Order of two Bloch levels at k = (0, 0, 1) in a body-centred tetragonal lattice with space group I4₁22

A particle in the infinite continuum has H = −∇² + V, with

V = 0.8 C₁ + C₂
C₁ = cos x cos z + cos x sin z + cos y cos z − cos y sin z
C₂ = sin x sin y cos 4z

The coordinates are the phases bᵢ·r of the conventional cell's reciprocal basis, so ∇² = ∂x² + ∂y² + 0.25∂z², with energies in units of ħ²b₁²/2m. Reciprocal vectors G = (h, j, l) have integer entries with h + j + l even, and |G|² = h² + j² + 0.25l².

At Bloch vector k = (0, 0, 1), sector A is even under (x, y, z) → (y, x, −z) and (y, −x + π, z + π/2). Sector B is odd under (−x, y + π, −z + π/2) and (y, x, −z). Bound their lowest levels, E_A and E_B, and Δ = E_B − E_A.

Bounds are rounded outwards (lower ones down, upper ones up), and each term in a sum's upper bound is rounded up. Percentages, and bounds on Δ for this V, come from the printed numbers.

Term by term V ≥ −(0.8×4 + 1×1) = −4.2, and subdividing the cell proves V ≥ v = −1.65.

Sector A has symmetrized waves of kinetic energy 1, 2, 2.25, …, of which five are needed.

function | kinetic energy t | mean square
f₁ = sin x + sin y | 1 | 1
f₂ = sin(x + y) cos z − sin(x − y) sin z | 2.25 | 1/2
f₃ = sin 2x cos z + sin 2x sin z + sin 2y cos z − sin 2y sin z | 4.25 | 1
f₄ = sin x cos 4z + sin y cos 4z | 5 | 1/2
f₅ = cos 2x sin y cos 4z + sin x cos 2y cos 4z | 9 | 1/4

C₁f₁ = f₂ + (1/2) f₃
C₂f₁ = (1/2) f₄ − (1/2) f₅
Vf₁ = 0.8 f₂ + 0.4 f₃ + 0.5 f₄ − 0.5 f₅

So f₁ has energy θ = 1, and squared couplings (after normalization) w₂ = 0.8²/2 = 0.32, w₃ = 0.4² = 0.16, w₄ = 0.5²/2 = 0.125 and w₅ = 0.5²/4 = 0.0625. W = V − v is nonnegative with mean 1.65 in f₁, so Cauchy–Schwarz gives W ≥ |Wf₁⟩⟨Wf₁|/⟨f₁, Wf₁⟩ (Aronszajn). This rank-one term lifts the lowest level of −∇² + v from −0.65 to at least E, for any E between that and the next level, 0.35, at which Σ w/(t + v − E) ≤ 1.65²/(E + 0.65) − 1.65. At E = 0.3 the left side is 0.32/0.3 + 0.16/2.3 + 0.125/3.05 + 0.0625/7.05 ≤ 1.067 + 0.070 + 0.041 + 0.009 = 1.187 and the right is at least 1.215, so E_A ≥ 0.3. V averages 0 in f₂, so f₁ + u f₂ has energy (1 + 0.8 u + 1.125 u²)/(1 + 0.5 u²), and u = −0.54 gives E_A ≤ 0.79.

Sector B starts at t = 1, 2, 2.25, …, of which five are needed.

function | t | mean square
g₁ = sin x − sin y | 1 | 1
g₂ = sin(x + y) sin z − sin(x − y) cos z | 2.25 | 1/2
g₃ = sin 2x cos z + sin 2x sin z − sin 2y cos z + sin 2y sin z | 4.25 | 1
g₄ = sin x cos 4z − sin y cos 4z | 5 | 1/2
g₅ = cos 2x sin y cos 4z − sin x cos 2y cos 4z | 9 | 1/4

C₁g₁ = −g₂ + (1/2) g₃
C₂g₁ = −(1/2) g₄ − (1/2) g₅
Vg₁ = −0.8 g₂ + 0.4 g₃ − 0.5 g₄ − 0.5 g₅

Here θ = 1, and w₂ = 0.8²/2 = 0.32, w₃ = 0.4² = 0.16, w₄ = 0.5²/2 = 0.125 and w₅ = 0.5²/4 = 0.0625. Now W has mean 1.65, and E = 0.3 lies between −0.65 and 0.35. The sum is 0.32/0.3 + 0.16/2.3 + 0.125/3.05 + 0.0625/7.05 ≤ 1.067 + 0.070 + 0.041 + 0.009 = 1.187, against 1.65²/0.95 − 1.65 ≥ 1.215, so E_B ≥ 0.3. V averages 0 in g₂, so g₁ + u g₂ has energy (1 − 0.8 u + 1.125 u²)/(1 + 0.5 u²), and u = 0.54 gives E_B ≤ 0.79.

So far −0.49 ≤ Δ ≤ 0.49, which leaves the order open. Now let P project on a sector's n functions of least kinetic energy, listed above or not. Ritz's upper bound ignores the rest. Schur's lower bound keeps the couplings to them, but lowers V to −1.65 among them. Aronszajn's lowers W = V + 1.65 ≥ 0 to WP(PWP)⁻¹PW, and also bounds the second level, which Temple's inequality needs.

sector | n | Ritz (upper) | Schur | Aronszajn | Temple | (upper − best lower)/splitting | time
A | 1 | 1.00 | 0.15 | 0.30 | no bound | 1.6×10⁴% | 3 ms
A | 3 | 0.77 | 0.64 | 0.65 | 0.40 | 2769% | 3 ms
A | 7 | 0.704 | 0.683 | 0.684 | 0.610 | 462% | 4 ms
A | 17 | 0.6903 | 0.6881 | 0.6882 | 0.6747 | 48% | 5 ms
A | 39 | 0.688528 | 0.688503 | 0.688503 | 0.688143 | 0.58% | 8 ms
A | 89 | 0.68850582 | 0.68850553 | 0.68850553 | 0.68849874 | 0.0067% | 17 ms
A | 201 | 0.68850555 | 0.68850554 | 0.68850554 | 0.68850554 | 0.00023% | 64 ms
B | 1 | 1.00 | 0.15 | 0.30 | no bound | 1.6×10⁴% | 4 ms
B | 3 | 0.76 | 0.63 | 0.65 | 0.23 | 2539% | 4 ms
B | 7 | 0.701 | 0.679 | 0.680 | 0.555 | 485% | 4 ms
B | 17 | 0.6857 | 0.6839 | 0.6839 | 0.6652 | 42% | 5 ms
B | 39 | 0.684193 | 0.684170 | 0.684171 | 0.683654 | 0.51% | 8 ms
B | 89 | 0.68417271 | 0.68417244 | 0.68417244 | 0.68416292 | 0.0062% | 15 ms
B | 201 | 0.68417246 | 0.68417245 | 0.68417244 | 0.68417245 | 0.00023% | 58 ms

Hence −0.00433310 ≤ Δ ≤ −0.00433308, and B is lower. Among all the levels at this k (uncertified), E_A is band 4 and E_B is band 3.

First-order perturbation theory gives Δ = 0, missing the splitting. Second order gives 1 − 0.32/1.25 − 0.16/3.25 − 0.125/4 − 0.0625/8 ≈ 0.6557 for A, which is provably too low, by about 757% of |Δ|. For B it gives 1 − 0.32/1.25 − 0.16/3.25 − 0.125/4 − 0.0625/8 ≈ 0.6557, which is provably too low, by about 657% of |Δ|.

By Hellmann–Feynman, ⟨C⟩ is a level's slope in that term's amplitude. Every term has mean 0 in f₁ and g₁. The means in the converged states are uncertified.

term | mean in state A | in state B
C₁ | −0.63 | −0.64
C₂ | −0.06 | −0.07

Removing any one term leaves a proved |Δ| ≤ 0.000001.